Delsarte–Yudin bounds for 104 axes on ℝP⁶ with the Gaussian core exp(−3r²)

N = 104 undirected axes in ℝ⁷ act as classical particles. Two at an angle θ have the distance r = sin θ. The energy E sums exp(−3r²) over all 5356 pairs, and E₀ is its minimum.

Bounds are rounded outwards (lower ones down, upper ones up). Gaps come from the printed bounds.

With t = cos²θ, a pair has f(t) = exp(3t − 3). The zonal polynomials of ℝP⁶ are P₁ = (7t − 1)/6, P₂ = (33t² − 18t + 1)/16, P₃ = (143t³ − 143t² + 33t − 1)/32, P₄ = (4199t⁴ − 6188t³ + 2730t² − 364t + 7)/384, … By the addition theorem, each structure factor S_k = 1 + (1/52) Σ_pairs P_k(t) is a sum of squares. For h = Σ c_k P_k,
E = 5408 c₀ − 52 h(1) + Σ_pairs (f − h) + 52 Σ_(k≥1) c_k S_k,
so E₀ ≥ 5408 c₀ − 52 h(1) if h ≤ f and c₁, c₂, … ≥ 0.

Where should h touch f? The uniform moments are ⟨t^j⟩ = 1/7, 1/21, 5/231, 5/429, … If S₁ to S_m vanished, a particle's 103 partners would have Σ t^j = 104⟨t^j⟩ − 1 = 97/7, 83/21, 289/231, 7/33, … up to j = m. Rule m, the Gauss or Radau quadrature for these sums, puts w partners at each root t of a polynomial. As f's derivatives are nonnegative, its Hermite interpolant there is an h ≤ f. Each has c_k ≥ 0, and proves E₀ ≥ 52 Σ w f. The last column is the rule's own 1 + Σ w P_(m+1)(t), which no real configuration can make negative. All entries are calculated from the unrounded t and w.
m | polynomial | t (w) | f(t) | lower bound | S_(m+1)
1 | 721t − 97 | 0.135 (103) | 0.07454 | 399.2 | −4.3
2 | t(291t − 83) | 0 (54.42), 0.285 (48.58) | 0.04979, 0.1171 | 436.83 | −0.55
3 | 627t² − 216t + 5 | 0.025 (64.69), 0.320 (38.31) | 0.05366, 0.1299 | 439.189 | 2.0
At m = 4, the rule has a root outside (0, 1). Rule 3 has S₅ = 0.98, S₆ = 0.30, S₇ = 1.7, S₈ = 0.73, S₉ = 1.0, and nothing negative up to k = 16, so by duality those degrees add nothing.

For an explicit h of degree 3, round the nodes to 0.02, 0.02, 0.32, 0.32 (doubled where h is tangent). Calculated unrounded and shown to 7 decimals, f's divided differences are
order 0: 0.0528657, 0.0528657, 0.1300287, 0.1300287
order 1: 0.1585972, 0.2572099, 0.3900861
order 2: 0.3287092, 0.4429206
order 3: 0.3807049
h = 0.0528657 + 0.1585972(t − 0.02) + 0.3287092(t − 0.02)² + 0.3807049(t − 0.02)²(t − 0.32)
= 0.0497765 + 0.1504741t + 0.1916554t² + 0.3807049t³
= 0.0886397 + 0.3212706 P₁ + 0.277508 P₂ + 0.0851927 P₃.
Here f − h = (t − 0.02)²(t − 0.32)² f⁽⁴⁾(ξ)/24 ≥ 0, h(1) = 0.772611 and E₀ ≥ 439.18.

The best of 1000 numerical descents has, numerically, 27 kinds of site, with t from 0 to 0.561. Its verified energy gives 439.189 ≤ E₀ ≤ 439.603. Random positions average 480.03, so the correlation energy (the amount that the upper bound saves) is 40.43. Relative to the correlation energy, the gap is 100% at degree 1, 6.9% at 2 and 1.0% at 3.

Of the remaining gap of 0.414, Σ (f − h) supplies 63.6% (all shares are uncertified, and from unrounded values). Here the trial's pairs are assigned to the relaxed optimum's nearest shell in t:
r | partners, relaxed | partners, trial | share of gap
0.825 | 38.3 | 39.46 | 47.0%
0.987 | 64.7 | 63.54 | 16.6%
The S_k supply 36.4%. Forbidding P_k at degree 3 adds the last column to the relative gap. A 0 means zero within the solvers' tolerance.
k | c_k | relaxed S_k | trial S_k | share of gap | loss
1 | 0.321 | 0 | 0.00025 | 1.0% | 379%
2 | 0.278 | 0 | 0.0022 | 7.6% | 99%
3 | 0.0857 | 0 | 0.026 | 27.8% | 5.8%

No slack term can exceed the gap, so a ground state has S₁ ≤ 0.414/(52c₁) ≤ 0.025.